Consistent marginals for the spin-(1, ½, ½) Heisenberg diamond chain

Each cell n ∈ ℤ has spins aₙ, bₙ and cₙ of lengths 1, ½ and ½ (ħ = 1), and

H = Σₙ [aₙ·bₙ + aₙ·cₙ + bₙ·aₙ₊₁ + cₙ·aₙ₊₁ + 2 bₙ·cₙ].

Bound the ground-state energy per cell, e, by requiring a cluster's density matrix to look translation invariant.

Gaps and percentages come from the printed, rounded numbers, unless stated otherwise.

On the consecutive sites a₁, b₁, c₁, a₂, b₂, c₂, a₃ (written a₁…a₃), sharing each term equally among its copies gives

K = (1/2) (a₁·b₁ + a₂·b₂ + a₁·c₁ + a₂·c₂ + b₁·a₂ + b₂·a₃ + c₁·a₂ + c₂·a₃) + b₁·c₁ + b₂·c₂,

whose translates add up to H. The lowest sectors of K begin at −2.142 for total spin 0 (13 multiplets), −2.41511 for 1 (30) and −2 for 2 (29). So e ≥ −2.4152 (bounds are verified and rounded outwards). Averaged over translations, the true state has the same reduced density matrix (marginal) on a₁…a₂ and a₂…a₃, and minimizing ⟨K⟩ under that condition raises the bound to −2.3726. To see what matters, each row below requires one more operator to have the same mean on all its copies in the cluster. Each was picked for its gain and simplicity, from up to 13 tried at that step. Any last rows that gained almost nothing are left out.

operator | copies' means in the previous optimal density matrix | e ≥ | part of the full gain so far | lost if only this row is dropped (from unrounded values)
{bₙ·aₙ, aₙ·cₙ} (anticommutator) | 1.06, 0.67 | −2.3955 | 46% | 32%
{bₙ·aₙ₊₁, aₙ₊₁·cₙ} (anticommutator) | 0.71, 1.02 | −2.3815 | 79% | 32%
{bₙ·aₙ, aₙ·aₙ₊₁} (anticommutator) | −1.322, −1.349 | −2.3813 | 80% | 12%
{aₙ·aₙ₊₁, aₙ₊₁·cₙ} (anticommutator) | −1.359, −1.311 | −2.3798 | 83% | 12%
{aₙ·aₙ₊₁, aₙ₊₁·bₙ} (anticommutator) | −1.361, −1.320 | −2.3793 | 84% | 12%
{cₙ·aₙ, aₙ·aₙ₊₁} (anticommutator) | −1.301, −1.376 | −2.3743 | 96% | 12%

The multipliers of these conditions add terms that cancel between translates. Rounded, they give the certificate

K′ = 0.5 a₁·b₁ + 0.5 a₂·b₂ + 0.5 a₁·c₁ + 0.5 a₂·c₂ + 0.5 b₁·a₂ + 0.5 b₂·a₃ + 0.5 c₁·a₂ + 0.5 c₂·a₃ + b₁·c₁ + b₂·c₂ + 0.1 {b₁·a₁, a₁·c₁} − 0.1 {b₂·a₂, a₂·c₂} − 0.1 {b₁·a₂, a₂·c₁} + 0.1 {b₂·a₃, a₃·c₂} + 0.1 {b₁·a₁, a₁·a₂} − 0.1 {b₂·a₂, a₂·a₃} − 0.1 {a₁·a₂, a₂·c₁} + 0.1 {a₂·a₃, a₃·c₂} − 0.1 {a₁·a₂, a₂·b₁} + 0.1 {a₂·a₃, a₃·b₂} + 0.1 {c₁·a₁, a₁·a₂} − 0.1 {c₂·a₂, a₂·a₃}.

The lowest sectors of K′ begin at −2.180 for total spin 0, −2.3749 for 1 and −2.051 for 2. So e ≥ −2.3749. The last row's −2.3743 uses the multipliers before rounding, and the full −2.3726 uses all the conditions, in separate certificates.

Matrix-product states of bond dimension χ give e ≤ −2.086 (χ = 2), −2.246 (χ = 4), −2.298 (χ = 8) and −2.302 (χ = 16 to 32). The best product state found has −1.500, so the correlation energy is about 0.802. The table's three lower bounds impose no condition, equal means for the terms of H, and equal marginals. The gap from the third to −2.302 is given relative to the correlation energy.

best cluster tried of each length | states | no condition | terms of H | marginals | gap | time
a₁…a₂ | 36 | −2.5 | −2.5 | −2.5 | 25% | 0.07 s
b₁…c₂ | 48 | −2.5 | −2.5 | −2.5 | 25% | 0.05 s
a₁…c₂ | 144 | −2.823 | −2.5 | −2.5 | 25% | 0.09 s
a₁…a₃ | 432 | −2.4152 | −2.374 | −2.3726 | 8.8% | 0.1 s
a₁…b₃ | 864 | −2.488 | −2.374 | −2.3725 | 8.8% | 0.2 s
a₁…c₃ | 1728 | −2.629 | −2.373 | −2.3725 | 8.8% | 0.3 s
a₁…a₄ | 5184 | −2.379 | −2.336 | −2.335 | 4.1% | 4 s

Hence −2.335 ≤ e ≤ −2.302. The lower bound comes from the marginals on a₁…a₄, by a separate certificate that is not printed. On a₁…a₄, operators outside H close 3% of the gap left at −2.336.

uncertified mean (a selection) | optimum on 7 spins | on 10 | trial state
aₙ·bₙ | −0.718 | −0.709 | −0.701
aₙ·cₙ | −0.718 | −0.709 | −0.701
bₙ·aₙ₊₁ | −0.718 | −0.709 | −0.701
cₙ·aₙ₊₁ | −0.718 | −0.709 | −0.701
bₙ·cₙ | 0.250 | 0.250 | 0.250
{bₙ·aₙ, aₙ·cₙ} | 0.784 | 0.735 | 0.670
{bₙ·aₙ₊₁, aₙ₊₁·cₙ} | 0.784 | 0.735 | 0.670
{bₙ·aₙ, aₙ·aₙ₊₁} | −1.320 | −1.260 | −1.186

The optimum has entropy 1.58 bits on a₁…a₃ but 2.08 on a₁…a₂, a drop that no translation-invariant state can have. On a₁…a₄ the drop is 0.59 bits.

With coefficient g on O = bₙ·cₙ, equal marginals within a₁…c₃ and freshly optimized trial states with χ ≤ 16 give:

g | e ≥ | e ≤ | product state | gap | ⟨O⟩ at the optimum | in the trial state
0.5 | −2.748 | −2.677 | −1.875 | 8.9% | 0.250 | 0.250
1 | −2.623 | −2.552 | −1.750 | 8.9% | 0.250 | 0.250
2 | −2.3725 | −2.302 | −1.500 | 8.8% | 0.250 | 0.250
3 | −2.250001 | −2.249999 | −1.416667 | 0.00024% | −0.483 | −0.750
4 | −3.000001 | −2.999999 | −1.500000 | 0.00013% | −0.750 | −0.750